A donor in an oblate valley

The masses along x, y and z are 1, 1 and 0.2. In effective atomic units H = ½p_x² + ½p_y² + 2.5p_z² − 1/r. Enclose E, the lowest level with L_z = m = 2 and even parity under z → −z, in the 3D continuum.

Bounds are rounded outwards (lower ones down, upper ones up). Gaps and percentages come from the printed numbers.

Lowering every inverse mass to 1 leaves a Coulomb level with n = 3, so E ≥ −1/(2·1·3²) ≥ −0.05556. From above, the trial function r² e^(−λr) with nℓ = 3d has ⟨H⟩ = (11/14)λ² − (1/3)λ, and λ = 0.21 gives E ≤ −0.03535.

To prove E ≥ ε, show that H − ε has no negative eigenvalue. For a share t of the kinetic energy, write H − ε = [t(p² + λ²)/2 − 1/r] + W. The bracket is diagonal in the Sturmians, which are Coulomb functions with the common exponent λ and ⟨1/r⟩ = 1. Its entries are tλn − 1, with n = radial nodes + ℓ + 1, so only the first few are negative. W is a sum of squares ‖Xψ‖². Projecting each Xψ on a few Sturmians can only lower it, and leaves a finite matrix (Bazley–Fox).

Take t = 1, λ = 0.29 and ε = −0.04206, so that W = 2p_z² + 0.00001. Drop the last term, which is positive. Let c₁ to c₁₂ be ψ's coefficients on (nℓ) = 3d, 4d, 5d, 5g, 6d, 6g, 7d, 7g, 7i, 8d, 8g, 8i. The bracket is nonnegative on all others, and on these it gives
  −0.13c₁² + 0.16c₂² + 0.45c₃² + 0.45c₄² + 0.74c₅² + 0.74c₆² + 1.03c₇² + 1.03c₈² + 1.03c₉² + 1.32c₁₀² + 1.32c₁₁² + 1.32c₁₂².
Projected on n ≤ 7, the term in p_z² adds
  0.2478(c₁ + (23√6/141)c₂ − 0.02321c₃ − 1.474c₄ − (4√14/329)c₅ − 0.5595c₆ − (√14/47)c₇ − 0.2783c₈ − (5√7/329)c₁₀ − 0.1193c₁₁)²
  + 0.2838(c₂ + (3√14/23)c₃ + (√42/69)c₄ − (4√21/161)c₅ − 1.400c₆ − (√21/23)c₇ − (√2310/69)c₈ − (5√42/322)c₁₀ − 0.2985c₁₁)²
  + 0.3026(c₃ + (√3/9)c₄ + (5√6/28)c₅ + (√30/42)c₆ − (√6/6)c₇ − (√165/9)c₈ − (5√3/42)c₁₀ − (√165/21)c₁₁)²
  + 0.6073(c₄ + (3√10/35)c₆ − (√55/55)c₈ − 1.223c₉ − (3√55/385)c₁₁ − 0.3269c₁₂)²
  + 0.2663(c₅ + (2√5/15)c₆ − (√2/3)c₁₀ − (2√110/15)c₁₁)²
  + 0.5800(c₆ − (√22/22)c₁₁ − (4√11/11)c₁₂)².
The sum has the diagonal 0.118, 0.483, 0.820, 1.61, 1.07, 2.03, 1.09, 1.81, 1.94, 1.40, 2.01, 2.23. Eliminating c₁₂ down to c₁ gives the pivots 2.23, 2.00, 1.37, 1.91, 1.75, 1.06, 1.72, 0.947, 1.29, 0.640, 0.340, 0.0053. With no negative pivots, E ≥ −0.04206.

Now every square is projected on n ≤ N + 1 and ℓ ≤ max ℓ + 1. The upper bound is Rayleigh–Ritz's on n ≤ N, with its own λ, and both are checked in interval arithmetic.
N | max ℓ | functions | λ | t | lower | upper | gap/binding | seconds, given λ
3 | 2 | 1 | 0.3 | 0.98 | −0.0444 | −0.0352 | 0.22 | 0.07
4 | 3 | 2 | 0.3 | 0.98 | −0.0442 | −0.0353 | 0.22 | 0.07
5 | 4 | 4 | 0.3 | 0.92 | −0.04178 | −0.0401 | 0.041 | 0.07
7 | 6 | 9 | 0.3 | 0.91 | −0.04129 | −0.04100 | 0.0070 | 0.07
9 | 8 | 16 | 0.4 | 0.51 | −0.041183 | −0.041129 | 0.0013 | 0.08
12 | 11 | 30 | 0.4 | 0.51 | −0.0411645 | −0.0411570 | 1.8e-4 | 0.08
16 | 12 | 54 | 0.4 | 0.51 | −0.04116165 | −0.04116102 | 1.5e-5 | 0.09
22 | 14 | 98 | 0.5 | 0.32 | −0.041161371 | −0.041161314 | 1.4e-6 | 0.1
30 | 17 | 168 | 0.6 | 0.22 | −0.0411613488 | −0.0411613422 | 1.6e-7 | 0.2
The binding energy obeys 0.0411613422 ≤ −E ≤ 0.0411613488, and relative gaps use its lower end. The earlier lower bounds fall short of the best upper one by 35% (heaviest mass) and 2.2% (the worked projection).

At N = 16 and ε = −0.04116165, W = 0.245(p_x² + p_y²) + 2.245p_z² + 0.00036165. Without the term in p_x² + p_y², the bound is −0.068; without p_z², the bound is −0.061.

Keeping only the lowest angular momenta, at N = 16 and the same λ, with t searched afresh:
max ℓ | its weight in ψ at N = 30 (uncertified) | lower | upper
2 | 0.9069 | −0.0462 | −0.0353
4 | 0.0831 | −0.04183 | −0.04026
6 | 0.0089 | −0.041243 | −0.04103
8 | 9.5e-4 | −0.0411712 | −0.041145
10 | 1.0e-4 | −0.0411627 | −0.0411593

The best Ritz function's moments (uncertified), with the first trial's in brackets, are ⟨1/r⟩ ≈ 0.0823 (0.0700), ⟨x² + y²⟩ ≈ 161 (272), ⟨z²⟩ ≈ 77.2 (45.4), ⟨p_x² + p_y²⟩ ≈ 0.0631 (0.0378) and ⟨p_z²⟩ ≈ 0.00385 (0.00630).

Varying the mass along z:
mass along z | binding at least | at most
0.06 | 0.029599 | 0.029600
0.14 | 0.037709 | 0.037710
0.2 | 0.041161 | 0.041162
0.28 | 0.044374 | 0.044375

The sector's lowest level of H + gp_z² is concave in g, and its slope is the mean ⟨p_z²⟩. So the chords between lower bounds at ±g and E ≤ −0.0411613422 enclose that mean.
g | lower at g | lower at −g | mean ≥ | ≤
0.8 | −0.0384764226 | −0.0448387156 | 0.0033 | 0.0046
0.07 | −0.0408952151 | −0.0414347430 | 0.00380 | 0.00391
0.007 | −0.0411344149 | −0.0411883552 | 0.003846 | 0.003859